Weighted cluster bounds for the ionic t–V model on the strained honeycomb lattice at n = 1/2

Spinless fermions move on an infinite two-dimensional lattice with sites A and B in each cell. Each cell's bonds, with the far end's cell offset in brackets, are of two types:
  α (zigzag chains): B–A(1,0), B–A(0,1), with t = 1
  β (between chains): A–B, with t = 1.4
Each site has three bonds.

  H = Σ_bonds [−t T_ij + V q_i q_j] + Σ_sites ε q_i,

with T_ij = c†_i c_j + h.c. and q_i = n_i − ½. Here V = 4; ε = −2 on A; ε = 2 on B. There are n = 1/2 fermions per site, or 1 per cell, and e is the ground-state energy per site. How well do clusters of 2 to 14 sites bound e from below?

Bounds are rounded outwards (lower ones down, upper ones up), and levels are rounded down unless marked “about”. Unless stated otherwise, gaps and percentages come from the printed numbers.

Single bonds. Sharing each site's terms equally among its bonds writes H as a sum of two-site operators h.
  α, 2 per cell (1 = B, 2 = A): h = −T_12 + 4 q_1 q_2 + (2/3) q_1 − (2/3) q_2. With N = 0 to 2 fermions the lowest levels are 1, −1 − (1/3)√13 ≥ −2.2019 and 1.
  β, 1 per cell (1 = A, 2 = B): h = −1.4 T_12 + 4 q_1 q_2 − (2/3) q_1 + (2/3) q_2. The levels are 1, −1 − (1/15)√541 ≥ −2.5507 and 1.
The minima add, so e ≥ [2 × (−2.2019) − 2.5507]/2 ≥ −3.4773.

Upper bounds come from trial states. Uncorrelated sites, filled at random so as to minimize just the on-site terms, have energy −2.5. A Hartree–Fock state with about equal densities on equivalent sites gives e ≤ −2.66003. Separate strips holding 11/12 of the bonds, in matrix-product states of bond dimension 50, give e ≤ −2.64856. A gap is the distance from a lower bound to −2.66003, relative to the energy −2.5 + 2.66003 = 0.16003 gained over the uncorrelated sites.

Anderson's clusters. Averaging a ground state over the lattice's symmetries keeps its energy and gives equivalent terms equal means. So if a cluster operator h has the same total coefficient, for each type of term, as one cell of H − μ Σ q_i, then 2e = ⟨h⟩, which is at least the lowest level λ of h over all sectors of particle number. Each bound has its own best μ, and a cluster's means refer to a mixture of the lowest states of h with the right density. The table gives the lower bound on e when each total is shared equally, and when the shares are optimized. Sites are named by position, so B10 is site B of cell (1,0).
row | sites | shape | bonds | largest sector | equal weights | optimized | gap | seconds
(a) | A00 B00 A01 | path | 1α 1β | 3 | −2.83452 | −2.82901 | 106% | <0.1
(b) | A00 B00 A01 B01 | path | 1α 2β | 6 | −2.97672 | −2.82901 | 106% | <0.1
(c) | A00 B00 A01 A10 | star | 2α 1β | 6 | −2.66837 | −2.66837 | 5.2% | <0.1
(d) | A01 B01 A10 B10 A11 | path | 2α 2β | 10 | −2.77581 | −2.77440 | 71% | <0.1
(e) | A00 B00 A01 B01 A10 | tree | 2α 2β | 10 | −2.74878 | −2.66631 | 3.9% | <0.1
(f) | B00 A01 B01 A10 B10 A11 | 6-ring | 4α 2β | 20 | −2.78051 | −2.77401 | 71% | <0.1
(g) | A01 B01 A02 B10 A11 B11 | tree | 3α 2β | 20 | −2.76632 | −2.66497 | 3.1% | 0.2
(h) | A00 B00 A01 B01 A10 B10 A11 | 6-ring, one dangling site | 4α 3β | 35 | −2.72412 | −2.66613 | 3.8% | 0.2
(i) | A01 B01 A02 B02 B10 A11 B11 | tree | 3α 3β | 35 | −2.73466 | −2.66481 | 3.0% | 0.3
(j) | A00 B00 A01 B01 A10 B10 A11 B11 | 6-ring, two dangling sites | 4α 4β | 70 | −2.73517 | −2.66562 | 3.5% | 0.2
(k) | A01 B01 A02 A10 B10 A11 B11 A20 | tree | 4α 3β | 70 | −2.70158 | −2.66429 | 2.7% | 0.2
(l) | A01 B01 A02 B02 A10 B10 A11 B11 A12 | 6-ring, three dangling sites | 5α 4β | 126 | −2.72638 | −2.66458 | 2.8% | 1
(m) | A00 B00 A01 B01 A02 A10 B10 A11 B11 | 6-ring, three dangling sites | 5α 4β | 126 | −2.71268 | −2.66394 | 2.4% | 0.5
(n) | B00 A01 B01 A02 B02 A10 B10 A11 B11 A12 | two 6-rings | 7α 4β | 252 | −2.73630 | −2.66450 | 2.8% | 2
(o) | A01 B01 A02 B02 B10 A11 B11 A12 B12 A21 | 6-ring, four dangling sites | 6α 4β | 252 | −2.73146 | −2.66347 | 2.1% | 1
(p) | A00 B00 A01 B01 A02 B02 A10 B10 A11 B11 A12 B12 | two 6-rings, two dangling sites | 7α 6β | 924 | −2.71781 | −2.66364 | 2.3% | 3
(q) | B02 A11 B11 A12 B12 A13 B20 A21 B21 A22 B22 A31 | 6-ring, six dangling sites | 8α 4β | 924 | −2.73235 | −2.66300 | 1.9% | 1
(r) | A01 B01 A02 B02 B10 A11 B11 A12 B12 A20 B20 A21 B21 A22 | three 6-rings, one dangling site | 10α 6β | 3432 | −2.71742 | −2.66167 | 1.0% | 57
(s) | A02 B02 A03 A11 B11 A12 B12 A13 B20 A21 B21 A22 B22 A31 | 6-ring, eight dangling sites | 9α 5β | 3432 | −2.70397 | −2.66155 | 0.95% | 28
With equal weights (b), (d), (e), (f), (g), (h), (i), (j), (k), (l), (m), (n), (o), (p), (q), (r) and (s) each lose to some smaller cluster. Optimized, (e) with 5 sites beats every equal-weight row. At equal size, optimized (g) beats (f), (i) beats (h), (k) beats (j), (o) beats (n), (q) beats (p) and (s) beats (r) despite having fewer bonds.

Number the sites as listed, from 1. Row (a) has bonds α 23, β 12. Its optimized weights, at μ = −6.51, round to
  h = −2 T_23 − 1.4 T_12 + 8 q_2 q_3 + 4 q_1 q_2 + 1.5 q_1 + 3.01 q_3 + 8.51 q_2.
With 0, 1, 2, … fermions the lowest levels are about −3.51, −5.655, −5.658, 9.51. The proved minimum gives e ≥ −5.65828/2 = −2.82914. A separate certificate, not shown, has less rounded coefficients, and its own minimum over all particle numbers gives −2.82901.

Row (e) has bonds α 23 25, β 12 34. Its optimized weights, at μ = −7.141, round to
  h = −0.988 T_23 − 1.012 T_25 − 1.348 T_12 − 0.052 T_34 + 4.238 q_2 q_3 + 3.762 q_2 q_5 + 4.104 q_1 q_2 − 0.104 q_3 q_4 + 1.862 q_1 + 1.561 q_3 + 1.718 q_5 + 9.096 q_2 + 0.045 q_4.
The levels are about −4.14, −5.333, −5.333, −5.333, −5.333, 10.14. The proved minimum gives e ≥ −5.33302/2 = −2.66651. A separate certificate with less rounded coefficients gives −2.66631.

Row (g) has bonds α 23 25 45, β 12 56. Its optimized weights, at μ = −0.41, round to
  h = −0.54 T_23 − 0.98 T_25 − 0.48 T_45 − 0.74 T_12 − 0.66 T_56 + 1.99 q_2 q_3 + 4.24 q_2 q_5 + 1.77 q_4 q_5 + 2.14 q_1 q_2 + 1.86 q_5 q_6 + 0.98 q_1 + 0.9 q_3 − 3.47 q_5 + 4.07 q_2 − 0.81 q_4 − 0.85 q_6.
The levels are about 2.59, −5.06, −5.316, −5.330, −5.321, −5.09, 3.41. The proved minimum gives e ≥ −5.33015/2 ≥ −2.66508. A separate certificate with less rounded coefficients gives −2.66497.

Row (m) has bonds α 23 26 45 48 78, β 12 34 67 89. In its certificate, at μ = −5.73, h is the sum over rows of the coefficient times the average of the operators.
operators | equal share | mean at equal shares (uncertified) | optimized coefficient, rounded
T_ij on α bonds, total −2:
  T_23 | 1/5 | 0.26 | −0.229
  T_26 | 1/5 | 0.25 | −0.277
  T_45 | 1/5 | 0.31 | −0.64
  T_48 | 1/5 | 0.19 | −0.753
  T_78 | 1/5 | 0.25 | −0.101
T_ij on β bonds, total −1.4:
  T_12 | 1/4 | 0.23 | −0.389
  T_34 | 1/4 | 0.18 | −0.814
  T_67 | 1/4 | 0.24 | −0.01
  T_89 | 1/4 | 0.24 | −0.187
q_i q_j on α bonds, total 8:
  q_2 q_3 | 1/5 | −0.23 | 1.589
  q_2 q_6 | 1/5 | −0.23 | 0.715
  q_4 q_5 | 1/5 | −0.24 | 2.274
  q_4 q_8 | 1/5 | −0.22 | 2.778
  q_7 q_8 | 1/5 | −0.23 | 0.644
q_i q_j on β bonds, total 4:
  q_1 q_2 | 1/4 | −0.22 | 0.672
  q_3 q_4 | 1/4 | −0.22 | 3.158
  q_6 q_7 | 1/4 | −0.23 | −0.047
  q_8 q_9 | 1/4 | −0.24 | 0.217
q_i on A, total 3.73:
  q_1 | 1/5 | 0.45 | 0.323
  q_3 | 1/5 | 0.47 | 2.115
  q_5 | 1/5 | 0.47 | 1.061
  q_6 | 1/5 | 0.47 | 0.284
  q_8 | 1/5 | 0.46 | −0.053
q_i on B, total 7.73:
  q_2 | 1/4 | −0.45 | 2.447
  q_4 | 1/4 | −0.46 | 5.648
  q_7 | 1/4 | −0.47 | −0.266
  q_9 | 1/4 | −0.48 | −0.099
The levels are about −2.73, −4.81, −5.21, −5.328, −5.328, −5.328, −5.321, −5.26, −1.26, 8.73. The proved minimum gives e ≥ −5.32789/2 ≥ −2.66395. A separate certificate with less rounded coefficients gives −2.66394. Equal weights let ⟨T_45⟩ exceed ⟨T_48⟩ by 0.12, and the optimum brings both to about 0.16.

Reweighting (m) gains 0.04874, or 93% of its gap at equal weights. By the unrounded bounds of separate runs, reweighting only q_i gives 55% of that gain, only q_i q_j gives 25% and only T_ij gives 8%. Reweighting all but q_i gives 59%, all but q_i q_j gives 94% and all but T_ij gives 94%.

The gap 0.00391 of (m) splits among the terms of H by the difference of their uncertified means:
term | coefficient per site | mean in the bound | in the best trial state | part of the gap
T_ij on α bonds | −1 | 0.16481 | 0.15590 | 0.00891
T_ij on β bonds | −0.7 | 0.22946 | 0.22184 | 0.00533
q_i q_j on α bonds | 4 | −0.23032 | −0.23123 | −0.00364
q_i q_j on β bonds | 2 | −0.23656 | −0.23746 | −0.00180
q_i on A | −1 | 0.47204 | 0.47451 | −0.00247
q_i on B | 1 | −0.47204 | −0.47451 | −0.00247
These approximate parts add up to 0.00386.

Result: −2.66155 ≤ e ≤ −2.66003, a gap of 0.95%. The lower bound comes from row (s), by a separate certificate that is not shown.